Ten quantum particles joined as a tree with five leaves: bounds from springs

Ten distinguishable particles of mass 1 move in the three-dimensional continuum at zero total momentum. They are bonded along 1–2, 1–3, 1–5, 2–7, 3–4, 5–6, 7–8, 7–9, 7–10, and H = Σpᵢ²/2mᵢ + Σ_bonds v(r), with ħ = 1. Bound the ground-state energy E for v = −1/r and v = r.

Bounds are rounded outwards (lower ones down, upper ones up), and the constants in their formulas in the safe direction. Percentages come from the printed numbers.

If the kinetic energy is at least Σap², with each p conjugate to its bond, then E is at least the sum of the lowest levels e(a) of ap² + v. The naive split divides each particle's 1/2m equally among its bonds. Any springs kr²/2 on the bonds give a split that wastes nothing: if their ground state has ⟨r²⟩ = (3/2)D on a bond, then a = kD²/2 and p = Σₗ⟨rₗ·r⟩pₗ/⟨r²⟩ (optimized Hall–Post). In the tables D, a and e are rounded down in turn, and sums count each bond of a row. For k = 1 the normal modes' z = ω² solve (z − 1)²(z² − 3z + 1)(z⁵ − 13z⁴ + 59z³ − 110z² + 76z − 10) = 0, and are 0.170, 0.382, 1, 1, 1.22, 2.20, 2.62, 4.28, 5.13, so Σω = ΣD ≈ 11.57.
bonds | naive a | D | a
1–2 | 1/6 + 1/4 = 5/12 | 1.228866 | 0.755055
1–3, 1–5 | 1/6 + 1/4 = 5/12 | 1.252599 | 0.784502
2–7 | 1/4 + 1/8 = 3/8 | 1.210534 | 0.732696
3–4, 5–6 | 1/4 + 1/2 = 3/4 | 1.354724 | 0.917638
7–8, 7–9, 7–10 | 1/8 + 1/2 = 5/8 | 1.305208 | 0.851783

For v = −1/r, scaling gives e(a) = −0.25/a. The best springs obey k ∝ 1/D^(3/2), solved by iteration (0.1 s) and rounded.
bond | naive e | e at k = 1 | tuned k | D | a | e
1–2 | −0.6000 | −0.3312 | 0.97 | 1.2553 | 0.7642 | −0.3272
1–3 (×2) | −0.6000 | −0.3187 | 0.86 | 1.3594 | 0.7946 | −0.3147
2–7 | −0.6667 | −0.3413 | 1 | 1.2300 | 0.7564 | −0.3306
3–4 (×2) | −0.3334 | −0.2725 | 0.6 | 1.7311 | 0.8990 | −0.2781
7–8 (×3) | −0.4000 | −0.2936 | 0.72 | 1.5303 | 0.8430 | −0.2966
Summing over bonds gives E ≥ −4.3335 (naive), −2.7357 (k = 1) and −2.7332 (tuned k). Parabolas α + 0.0254 kr²/2 that touch v lie above it, so envelope theory gives Σα + (3/2)Σω ≤ −3.6454 + 15.2535 × √0.0254, and E ≤ −1.2143. A Gaussian with variances sD has ⟨H⟩ ≤ 3.8134/s − 5.9479/√s, so E ≤ −2.3192 at s = 1.64. Write it as exp(−ρ²/4s). Any function of this hyperradius ρ sees at most −0.56495∇² − 30.038/ρ in 27 dimensions, the operator that reproduces those terms, so E ≤ −2.3625. On a tree, a product of two-body ground states has no cross terms, so E ≤ 9 e(1) ≤ −2.2500.
Thus −2.7332 ≤ E ≤ −2.3625. Relative to the best upper bound, the three splits fall short by 83%, 16% and 16%, and the envelope misses by 49%. Tuning the springs closes under 1% of the gap left at k = 1.

For v = r, scaling gives e(a) ≥ 2.3381 a^(1/3). The best springs obey k ∝ 1/√D, solved by iteration (0.1 s) and rounded.
bond | naive e | e at k = 1 | tuned k | D | a | e
1–2 | 1.746 | 2.12906 | 0.99 | 1.235489 | 0.755584 | 2.12956
1–3 (×2) | 1.746 | 2.15639 | 0.98 | 1.266750 | 0.786281 | 2.15802
2–7 | 1.686 | 2.10784 | 1 | 1.213829 | 0.736690 | 2.11166
3–4 (×2) | 2.124 | 2.27206 | 0.93 | 1.402837 | 0.915097 | 2.26996
7–8 (×3) | 1.999 | 2.21635 | 0.95 | 1.338124 | 0.850523 | 2.21526
Summing over bonds gives E ≥ 17.169 (naive), 19.74285 (k = 1) and 19.74296 (tuned k). Parabolas α + 0.671 kr²/2 that touch v lie above it, so envelope theory gives Σα + (3/2)Σω ≤ 6.975 + 17.015 × √0.671, and E ≤ 20.913. A Gaussian with variances sD has ⟨H⟩ ≤ 4.2536/s + 16.442 √s, so E ≤ 19.800 at s = 0.644. Functions of its hyperradius see at most −0.63017∇² + 3.1937 ρ in 27 dimensions, so E ≤ 19.792. On a tree, a product of two-body ground states has no cross terms, so E ≤ 9 e(1) ≤ 21.043, as e(1) ≤ 2.33811.
Thus 19.74296 ≤ E ≤ 19.792. Relative to the best upper bound, the three splits fall short by 13%, 0.25% and 0.25%, and the envelope misses by 5.7%. Tuning the springs closes under 1% of the gap left at k = 1.